Density-matrix bounds for GaF⁻ as its bond stretches, (9e, 7o)

The bond length is set to r = 1.6, 1.85, 2.2, 2.7, 3.1, 3.7 and 4.6 Å. At each point H is the Coulomb Hamiltonian of 9 electrons in the 7 natural orbitals of a ²B₂ CASSCF/cc-pVDZ solution, with 16 inner orbitals (9 a₁, 1 a₂, 3 b₁, 3 b₂) kept full. This finite model is defined by its integrals in double precision, and its lower bounds say nothing about the continuum.

Orbitals at 1.85 Å (C2v labels; main atomic weights; outer means beyond the valence shells):
1 (a₁): σ on F; F 2s 84%
2 (b₂), 3 (b₁): F 2pπ
4 (a₁): σ on F; F 2p 83%, Ga 4p 11%
5 (b₂): Ga 4pπ
6 (a₁): partly outer F pσ
7 (b₁): outer F pπ

E(r) is H's lowest doublet eigenvalue, in millihartree (mEh) from −2022.676 hartree. The correlation energy will mean its depth below Φ, the high-spin determinant of these orbitals with most weight in that state. How do the lower bounds hold up along this path, and what do they prove about its shape?

Energy bounds are rounded outwards (lower ones down, upper ones up). The gaps and percentages that follow come from the printed numbers.

⟨H⟩ is linear in the one- and two-electron density matrices (the moments), so its minimum under conditions that every state obeys is a lower bound, here certified in interval arithmetic. The minimizing moments are called the optimum. With annihilators a, occupations n = a†a and their total N, ⟨B†B⟩ ≥ 0 for any linear combination B of monomials aa (D), a†a† (Q) or a†a (G). For aaa (T1) or a†aa (T2), the three-electron terms cancel in ⟨B†B + BB†⟩ ≥ 0. With S_z = S = 1/2, the sum rules are ⟨X(N↑ − 5)⟩ = ⟨X(N↓ − 4)⟩ = ⟨XS₊⟩ = 0 for X = 1 or a†a.

Full CI gives the trial state Ψ (²B₂), which is numerically exact, so the gaps below are the lower bounds' own slack.
r | natural occupations | weight of Φ | correlation energy | E ≤
1.6 Å | 2.00 2.00 1.98 1.98 1.00 0.02 0.02 | 0.98 | 53.2 | −21.156
1.85 Å | 2.00 2.00 1.98 1.98 1.00 0.02 0.02 | 0.98 | 56.2 | −56.590
2.2 Å | 2.00 2.00 1.98 1.98 1.00 0.02 0.02 | 0.98 | 57.3 | −38.474
2.7 Å | 2.00 2.00 1.98 1.98 1.00 0.02 0.02 | 0.98 | 55.4 | 1.154
3.1 Å | 2.00 2.00 1.99 1.98 1.00 0.02 0.01 | 0.98 | 53.0 | 24.308
3.7 Å | 2.00 2.00 1.99 1.98 1.00 0.02 0.01 | 0.98 | 49.2 | 47.771
4.6 Å | 2.00 2.00 1.99 1.99 1.00 0.01 0.01 | 0.99 | 44.6 | 67.123

Lower bounds, with each gap as a share of the correlation energy:
r | DQ | DQG | DQG+T1 | DQG+T1+T2
1.6 Å | −206.4 (348%) | −22.161 (1.9%) | −21.833 (1.3%) | −21.248 (0.17%)
1.85 Å | −259 (360%) | −57.695 (2.0%) | −57.360 (1.4%) | −56.702 (0.20%)
2.2 Å | −249 (367%) | −39.628 (2.0%) | −39.291 (1.4%) | −38.580 (0.18%)
2.7 Å | −205 (372%) | 0.018 (2.1%) | 0.386 (1.4%) | 1.078 (0.14%)
3.1 Å | −173.9 (374%) | 23.238 (2.0%) | 23.616 (1.3%) | 24.249 (0.11%)
3.7 Å | −138.7 (379%) | 46.835 (1.9%) | 47.208 (1.1%) | 47.718 (0.11%)
4.6 Å | −102.6 (381%) | 66.312 (1.8%) | 66.688 (0.98%) | 67.068 (0.12%)
mean seconds | 0.1 | 0.2 | 0.5 | 3.2

Next is the DQG optimum, uncertified. An eigenvalue is the least value of a condition's mean square over B with coefficients of norm 1 (– if above −10⁻⁵).
r | DQG gap | largest difference from Ψ's occupations | T1 eigenvalue | T2 eigenvalue | gap closed by T1
1.6 Å | 1.005 | 0.0007 | −0.00034 | −0.00045 | 33%
1.85 Å | 1.105 | 0.0008 | −0.00035 | −0.00048 | 30%
2.2 Å | 1.154 | 0.0010 | −0.00037 | −0.00057 | 29%
2.7 Å | 1.136 | 0.0011 | −0.00038 | −0.00071 | 32%
3.1 Å | 1.070 | 0.0011 | −0.00037 | −0.00068 | 35%
3.7 Å | 0.936 | 0.0009 | −0.00036 | −0.00054 | 40%
4.6 Å | 0.811 | 0.0010 | −0.00037 | −0.00044 | 46%

At 1.85 Å, Ψ has the leading weights |2222100⟩ 0.980, |2211111⟩ 0.0079, |2220120⟩ 0.0051 (digits are occupations of that point's natural orbitals, in order). The DQG optimum violates T2, for example on orbitals 4 [σ on F], 6 [partly outer F pσ] and 7 [outer F pπ]. Take B₁ = a†₇↑a₆↓a₄↑ and B₂ = a†₇↓a₆↓a₄↓ (braces are anticommutators).
rounded mean of | Ψ | DQG
{B₁†, B₁} = n₄↑n₆↓(1−n₇↑) + (1−n₄↑)(1−n₆↓)n₇↑ = n₇↑ + n₄↑n₆↓ − n₄↑n₇↑ − n₆↓n₇↑ | 0.00352 | 0.00310
{B₂†, B₂} = n₄↓n₆↓(1−n₇↓) + (1−n₄↓)(1−n₆↓)n₇↓ | 0.00054 | 0.00010
{B₁†, B₂} = −[n₆↓ + (1−n₆↓)]a†₄↑a†₇↓a₇↑a₄↓ = −a†₄↑a†₇↓a₇↑a₄↓ | −0.00086 | −0.00112
In the last column the cross term's size exceeds the Cauchy–Schwarz limit √(0.00310×0.00010) = 0.00056. For B = B₁ + 2B₂, ⟨B†B + BB†⟩ = 0.00310 + 4×0.00010 − 4×0.00112 = −0.00098, against 0.00224 in Ψ. Alone, this 2×2 block gives E ≥ −57.684, closing 1.0% of the gap.

That optimum also violates T1, for example on orbitals 2 [F 2pπ], 5 [Ga 4pπ] and 6 [partly outer F pσ]. For B = a₆↓a₅↓a₂↓, {B†, B} = n₂↓n₅↓n₆↓ + (1−n₂↓)(1−n₅↓)(1−n₆↓) = 1 − n₂↓ − n₅↓ − n₆↓ + n₂↓n₅↓ + n₂↓n₆↓ + n₅↓n₆↓ has the mean 0.00003 in Ψ, but −0.00011 in that optimum. Alone, this inequality gives E ≥ −57.689, closing 0.5% of the gap.

At 2.2 Å, where the DQG gap is largest in mEh, Ψ has the leading weights |2222100⟩ 0.979, |2211111⟩ 0.0084, |2220120⟩ 0.0066. The DQG optimum violates T2, for example on orbitals 3 [F 2pπ], 6 [partly outer F pσ] and 7 [outer F pπ]. Take B₁ = a†₆↑a₇↑a₃↓ and B₂ = a†₆↓a₇↓a₃↓.
rounded mean of | Ψ | DQG
{B₁†, B₁} = n₃↓(1−n₆↑)n₇↑ + (1−n₃↓)n₆↑(1−n₇↑) = n₆↑ − n₃↓n₆↑ + n₃↓n₇↑ − n₆↑n₇↑ | 0.00570 | 0.00562
{B₂†, B₂} = n₃↓(1−n₆↓)n₇↓ + (1−n₃↓)n₆↓(1−n₇↓) | 0.00056 | 0.00011
{B₁†, B₂} = −[n₃↓ + (1−n₃↓)]a†₆↓a†₇↑a₇↓a₆↑ = −a†₆↓a†₇↑a₇↓a₆↑ | 0.00118 | 0.00154
In the last column the cross term's size exceeds the Cauchy–Schwarz limit √(0.00562×0.00011) = 0.00079. For B = B₁ − 3B₂, ⟨B†B + BB†⟩ = 0.00562 + 9×0.00011 − 6×0.00154 = −0.00263, against 0.00366 in Ψ. Alone, this 2×2 block gives E ≥ −39.611, closing 1.5% of the gap.

At 4.6 Å, Ψ has the leading weights |2222100⟩ 0.987, |2211111⟩ 0.0059, |2220120⟩ 0.0037. The DQG optimum violates T2, for example on orbitals 3 [F 2pπ], 4 [F 2pσ], 6 [outer F pσ] and 7 [outer F pπ]. Take B₁ = a†₄↑a₃↓a₃↑ and B₂ = a†₆↓a₇↓a₃↓.
rounded mean of | Ψ | DQG
{B₁†, B₁} = n₃↑n₃↓(1−n₄↑) + (1−n₃↑)(1−n₃↓)n₄↑ = n₄↑ + n₃↑n₃↓ − n₃↑n₄↑ − n₃↓n₄↑ | 0.00684 | 0.00683
{B₂†, B₂} = n₃↓(1−n₆↓)n₇↓ + (1−n₃↓)n₆↓(1−n₇↓) | 0.00036 | −0.00007
{B₁†, B₂} = −[n₃↓ + (1−n₃↓)]a†₃↑a†₆↓a₇↓a₄↑ = −a†₃↑a†₆↓a₇↓a₄↑ | 0.00104 | 0.00124
The last column's −0.00007 for B₂ is already impossible, and the cross term makes it worse. For B = B₁ − 4B₂, ⟨B†B + BB†⟩ = 0.00683 − 16×0.00007 − 8×0.00124 = −0.00421, against 0.00428 in Ψ. Alone, this 2×2 block, the better of two tried, gives E ≥ 66.325, closing 1.6% of the gap.

One point's lower bound and another's upper bound enclose E(4.6 Å) − E(1.85 Å), which the trial energies put at 123.713.
conditions | at least | at most | width over that
DQG | 66.312 − (−56.590) = 122.902 | 67.123 − (−57.695) = 124.818 | 1.5%
DQG+T1 | 66.688 − (−56.590) = 123.278 | 67.123 − (−57.360) = 124.483 | 0.97%
DQG+T1+T2 | 67.068 − (−56.590) = 123.658 | 67.123 − (−56.702) = 123.825 | 0.13%
DQG proves that 1.85 Å is the lowest of these points in this orbital space, whereas DQ cannot rule out 1.6 Å, 2.2 Å, 2.7 Å, 3.1 Å, 3.7 Å or 4.6 Å.